Bounds on the magnetization curve of the spin-1/2 Heisenberg antiferromagnet on the hexagonal pyrochlore lattice, J = (1, 1/3)

Spins 1/2 sit on the infinite hexagonal pyrochlore lattice (corner-sharing tetrahedra on the sites of hexagonal diamond). Its 3D cell has eight sites (A1 to A6, B1, B2), and A2(1,1,0) is A2 shifted by (1,1,0) cells. Each cell's 24 bonds form two symmetry classes:
class 1, J₁ = 1: A1–A2, A1–A2(1,1,0), A1–A3, A1–A3(1,0,0), A2–A3, A2–A3(0,−1,0), A4–A5, A4–A5(0,1,0), A4–A6, A4–A6(1,1,0), A5–A6, A5–A6(1,0,0) (making sheets)
class 2, J₂ = 1/3: A1–B1(1,0,0), A1–B2, A2–B1(0,−1,0), A2–B2, A3–B1, A3–B2, A4–B1, A4–B2(0,1,1), A5–B1, A5–B2(0,0,1), A6–B1, A6–B2(−1,0,1) (making a connected net)
H = Σ J Sᵢ·Sⱼ − h Σ Sᶻᵢ counts each bond once, with ħ = 1. Bound the ground-state energy per site e at every h ≥ 0, and the field h* at which all spins become polarized.

Decimal bounds and ranges are rounded outwards (lower ends down, upper ends up), and the cone's coefficient of sin²θ up. Gaps come from the rounded bounds.

Let c₁, c₂ be the mean of ⟨S·S⟩ over each class, and m that of ⟨Sᶻ⟩, which by site letter is m = (3/4)m(A) + (1/4)m(B). Then e = (3/2)c₁ + (1/2)c₂ − hm. A piece with total spin T has Tᶻ ≤ T, so any rising line under its levels, plotted against T, is an operator inequality in Tᶻ. Averaged over the piece's symmetry copies, it holds for these means in any state. S₁, S₂, … are a piece's spins as listed, and a sum of spins shares its letter with its quantum number.

The bond A1–A2 has levels −3/4, 1/4 at T = 0, 1, so c₁ ≥ max[−3/4, 2m(A) − 3/4].
The bond A1–B1(1,0,0) likewise gives c₂ ≥ max[−3/4, m(A) + m(B) − 3/4].
(a) On the triangle {A1, A2, A3}, T = S₁+S₂+S₃ gives S₁·S₂ + S₁·S₃ + S₂·S₃ = (1/2)T(T+1) − 9/8. Its lowest level for each T is −3/4, 3/4 at T = 1/2, 3/2, and Tᶻ averages to 3m(A). So
  3c₁ ≥ max[−3/4, (9/2)m(A) − 3/2].
(b) On the tetrahedron {A1, A2, A3, B2}, T = S₁+S₂+S₃+S₄ gives S₁·S₂ + S₁·S₃ + S₁·S₄ + S₂·S₃ + S₂·S₄ + S₃·S₄ = (1/2)T(T+1) − 3/2. Its lowest level for each T is −3/2, −1/2, 3/2 at T = 0, 1, 2, and Tᶻ averages to 3m(A) + m(B). So
  3c₁ + 3c₂ ≥ max[−3/2, 3m(A) + m(B) − 3/2, 6m(A) + 2m(B) − 5/2].

Minimizing e under these, with c₁ ≤ 1/4, c₂ ≤ 1/4, |m(A)| ≤ 1/2 and |m(B)| ≤ 1/2, gives a broken line:
h | optimal c₁, c₂ | optimal m(A), m(B) | e ≥
0 to 2/3 | −1/4, −1/4 | 1/6, −1/2 | −1/2
2/3 to 10/3 | −1/4, 1/12 | 1/6, 1/2 | −1/3 − (1/4)h
above 10/3 | 1/4, 1/4 | 1/2, 1/2 | 1/2 − (1/2)h
As e is concave in h, and its slope is at least −1/2, only the corners need proof, each by a positive combination of the inequalities:
  h = 0: e = c₁ + (1/2)(c₁ + c₂) ≥ −1/4 − 1/4 = −1/2
  h = 2/3: e = c₁ + (1/6)(3c₁ + 3c₂ − 3m(A) − m(B)) ≥ −1/4 − 1/4 = −1/2
  h = 10/3: e = (1/2)(−m(B)) + (1/2)(2c₁ − 3m(A)) + (1/6)(3c₁ + 3c₂ − 6m(A) − 2m(B)) ≥ −1/4 − 1/2 − 5/12 = −7/6

Trial states give upper bounds. In the cone state the spins have azimuth 0° at A1, 270° at A2, 135° at A3, 330° at A4, 225° at A5, 90° at A6, 135° at B1, 135° at B2 in every cell, and one polar angle θ. So e ≤ −0.194 sin²θ + (1/2) cos²θ − (1/2)h cos θ, which is least at cos θ ≈ 0.3602 h, up to 1.
State 1 has A1 and A4 down and the rest up: c₁ = −1/12, c₂ = 1/12 and m = 1/4, so e ≤ −1/12 − (1/4)h.
State 2 has all spins up: c₁ = 1/4, c₂ = 1/4 and m = 1/2, so e ≤ 1/2 − (1/2)h.

The pieces are added one at a time below. Gaps are relative to 0.194, the size of the trial energy at h = 0. The last column is what the inequalities allow once e is at most the trial energy, before that is rounded.
h | e ≥ from bonds | with (a) | with (b) | e ≤ | gap | m over its saturated value
0 | −1.500 | −0.750 | −0.500 | −0.194 (cone) | 158% | ≤ 0.59
0.5 | −1.500 | −0.792 | −0.500 | −0.216 (cone) | 146% | ≤ 0.68
1 | −1.500 | −0.834 | −0.584 | −0.333 (state 1) | 129% | ≤ 0.72
1.5 | −1.500 | −0.875 | −0.709 | −0.458 (state 1) | 129% | ≤ 0.78
2 | −1.500 | −0.917 | −0.834 | −0.583 (state 1) | 129% | 0.12 to 0.88
2.5 | −1.563 | −1.042 | −0.959 | −0.756 (cone) | 105% | 0.28 to 0.99
3 | −1.625 | −1.167 | −1.084 | −1.000 (state 2) | 43% | 0.42 to 1.00

Above h = 10/3 the lower bound equals the polarized state's energy, so h* ≤ 10/3 < 3.334. The cone is lower than that state up to h = 2.776. Small tilts εu, with u = 1, −1, 0, 0, 0, 0, 0, 0 on A1, A2, A3, A4, A5, A6, B1, B2, do better. As Σ(uᵢ − uⱼ)² is 12 and 4 by class, they change a cell's energy by ε²/2 times hΣSᵢuᵢ² − ΣJSᵢSⱼ(uᵢ − uⱼ)² = h − 10/3, which is negative for h < 10/3. So h* = 10/3 exactly.